Free energy of a spin-1/2 Heisenberg cluster of seven sites

Quantum spins a, b, c, d, e, f, g of size 1/2 have H = ΣJ S·S′ = a·b + b·c + b·g + d·e + e·f + e·g − (a·c + b·e + c·d + f·g). With ħ and Boltzmann's constant 1, bound F = −T ln Z at T = 1.

Bounds are rounded outwards (lower ones down, upper ones up), and the gaps between them come from the printed numbers.

There are 2⁷ = 128 states. With X = S(S + 1) = 3/4, the means mₙ of Hⁿ over them are m₁ = 0, m₂ = ΣJ²XX′/3 = (6×(3/4)² + 4×(3/4)²)/3 = 15/8 and, with three triangles, abc, beg and efg, m₃ = (2/3)ΣΠ(JX) − ΣJ³XX′/6 = (2/3)(−3×27/64) − (9/8)/6 = −33/32. Exact integer traces give the next ones as 147/16, −405/32, 8739/128, −145971/1024.

Adding angular momenta, b·(a + c + g) ≥ −5/4, −c·(a + d) ≥ −1/2, −b·e ≥ −1/4, e·(d + f + g) ≥ −5/4 and −f·g ≥ −1/4, so H ≥ −7/2. Likewise b·(a + c + g) ≤ 3/4, −c·(a + d) ≤ 1, −b·e ≤ 3/4, e·(d + f + g) ≤ 3/4 and −f·g ≤ 3/4, so H ≤ 4.

Z/128 is the mean over the spectrum of φ(x) = exp(−x), whose derivatives alternate in sign. A Gauss, Radau or Lobatto rule replaces the spectrum by a few weighted nodes with the same first K moments. It fixes none, one or both of those two ends as nodes, and the others are the roots of an orthogonal polynomial. By Hermite's remainder it overestimates Z if it has a node at −7/2, and otherwise underestimates it.
K = 2: Radau gives (15/113) φ(−7/2) + (98/113) φ(15/28) ≈ 4.3959 + 0.5076, so F ≥ −6.442.
   Radau gives (128/143) φ(−15/32) + (15/143) φ(4) ≈ 1.430 + 0.002, so F ≤ −5.211.
K = 3: Lobatto gives (653/7105) φ(−7/2) + 0.8627 φ(63/388) + (338/7445) φ(4) ≈ 3.044 + 0.733 + 0.001, so F ≥ −6.182.
   Gauss, from the roots of 40x² + 22x − 75, gives 0.4015 φ(−1.672) + 0.5985 φ(1.122) ≈ 2.137 + 0.195, so F ≤ −5.698.
K = 4: Radau, from the roots of 5408x² − 3124x − 6873, gives 0.04647 φ(−7/2) + 0.5252 φ(−0.8749) + 0.4283 φ(1.453) ≈ 1.539 + 1.260 + 0.100, so F ≥ −5.917.
   Radau, from the roots of 10448x² + 12716x − 16323, gives 0.29988 φ(−1.9987) + 0.6839 φ(0.7817) + 0.01620 φ(4) ≈ 2.213 + 0.313 + 0.0003, so F ≤ −5.778.
K = 5: Lobatto, from the roots of 268636x² − 2082x − 366267, gives 0.03778 φ(−7/2) + 0.4343 φ(−1.164) + 0.5211 φ(1.172) + 0.006798 φ(4) ≈ 1.251 + 1.391 + 0.161 + 0.0001, so F ≥ −5.883.
   Gauss, from the roots of 34848x³ + 38704x² − 149468x − 36633, gives 0.143417 φ(−2.60318) + 0.5639 φ(−0.2339) + 0.2927 φ(1.726) ≈ 1.9371 + 0.7125 + 0.0521, so F ≤ −5.845.
K = 6: Radau, from the roots of x³ − 0.60801x² − 3.2963x + 1.1330, gives 0.027574 φ(−7/2) + 0.2596 φ(−1.709) + 0.5297 φ(0.3344) + 0.1831 φ(1.982) ≈ 0.9131 + 1.4339 + 0.3791 + 0.0252, so F ≥ −5.865.
   Radau, from the roots of x³ + 1.9103x² − 3.3159x − 2.3006, gives 0.1068 φ(−2.801) + 0.4993 φ(−0.5645) + 0.3907 φ(1.455) + 0.003165 φ(4) ≈ 1.758 + 0.878 + 0.091 + 6×10⁻⁵, so F ≤ −5.855.

Twenty traces took <0.01 s. Gaps are relative to −T ln 128 − F, which is 1.01 at the last row's midpoint.
K | F ≥ | F ≤ | gap
6 | −5.8642 | −5.8555 | 0.86%
7 | −5.8621 | −5.8604 | 0.17%
8 | −5.86114 | −5.86083 | 0.031%
9 | −5.861035 | −5.860983 | 0.0051%
10 | −5.8609995 | −5.8609932 | 0.00062%
11 | −5.86099730 | −5.86099639 | 9.0×10⁻⁵%
For the lower bound at K = 6, the bond-by-bond floor −11/2 gives −5.8788, and the floor −3.33 from a certified diagonalization gives −5.8629.

The susceptibility has χT = tr M²e^(−H/T)/Z, with M = ΣSᶻ. The same rules bound that trace, on the spectrum weighted by M², and it is divided by the opposite bound on Z. The mean of M² over all states is ΣX/3 = 7/4, that of M²H is (2/9)ΣJXX′ = 1/4, and higher powers of H give 75/32, −133/128, 615/64, −3821/256. With K = 12:
T | F ≥ | F ≤ | χT ≥ | χT ≤
4 | −19.653 | −19.652 | 1.660 | 1.661
2 | −10.206 | −10.205 | 1.533 | 1.534
1 | −5.861 | −5.860 | 1.284 | 1.285
1/2 | −4.206 | −4.205 | 1.119 | 1.121
1/4 | −3.692 | −3.687 | 1.17 | 1.21